Bound states of a waveguide junction with three leads

· ↑ · A ·
· B C D E
← F · · ↓

A to F are unit squares. Each arrow continues its row or column to infinity. With hard walls, bound the eigenvalues λₙ of −∇² below the continuum.

Bounds are rounded outwards (lower ones down, upper ones up). Gaps and binding energies come from the printed numbers.

The leads are 1 wide, so the continuum's edge is π² = 9.869604. Cutting off the leads and separating these pieces, with Neumann conditions on all sides that aren't entirely wall, can only lower any level that lies below the edge:

piece | size | hard on | levels/π²
AD | 1×2 | bottom, top | 0 + (1/2)² = 1/4; too high: 0 + 1 = 1
B | 1×1 | left | (1/2)² + 0 = 1/4; too high: (1/2)² + 1 = 5/4
C | 1×1 | bottom, top | too high: 0 + 1 = 1
E | 1×1 | right, top | (1/2)² + (1/2)² = 1/2; too high: (1/2)² + (3/2)² = 5/2
F | 1×1 | right, bottom | (1/2)² + (1/2)² = 1/2; too high: (1/2)² + (3/2)² = 5/2

With four values below 1, at most four levels lie there. Hard walls around BCDE give 17/16, too high to show binding.

Cut each lead off. A hard wall at the cut raises the levels. A Robin wall with the coefficient κ = √(t − ε), where t is that lead's threshold, can only lower any level that lies below the energy ε. With ε at the edge, finite elements (Lehmann–Goerisch from below, Ritz from above) bracket the count:

lead kept, in widths | Robin levels ≥ | hard levels ≤ | count | time
0 | 6.506, 7.231, 9.659, 10.42 | 8.061, 9.633, 13.50 | 2 to 3 | 0.5 s
1/2 | 7.320, 7.762, 9.862, 10.27 | 7.627, 8.160, 11.40 | 2 to 3 | 0.5 s
3/2 | 7.466, 7.908, 9.865, 10.07 | 7.482, 7.933, 10.37 | 2 to 3 | 0.2 s

Putting ε at each level gives the lower bounds below, and trial tails that decay at the rate κ give the upper ones. Binding is the edge minus the upper bound.

n | κ | lower | upper | binding/edge | gap/binding
1 | 1.547 | 7.47411 | 7.47426 | 24.3% | 0.0063%
2 | 1.395 | 7.92053 | 7.92071 | 19.7% | 0.0092%
3 | 0.006983 | 9.86942 | 9.86956 | 0.00045% | 318%

So exactly three levels lie below the edge, and the hard walls miss one. The maps give the trial probabilities in percent (uncertified), with the sign of ψ, or ± where both signs matter.

n = 1, with 8% in the leads:
 ·  ·  4  ·
32 15 24  7
10  ·  ·  ·

n = 2, with 10% in the leads:
  ·   ·  +6   ·
−23  ±4 +32 +15
−10   ·   ·   ·

n = 3, with 99% in the leads:
 ·  · <1  ·
<1 <1 <1 <1
+1  ·  ·  ·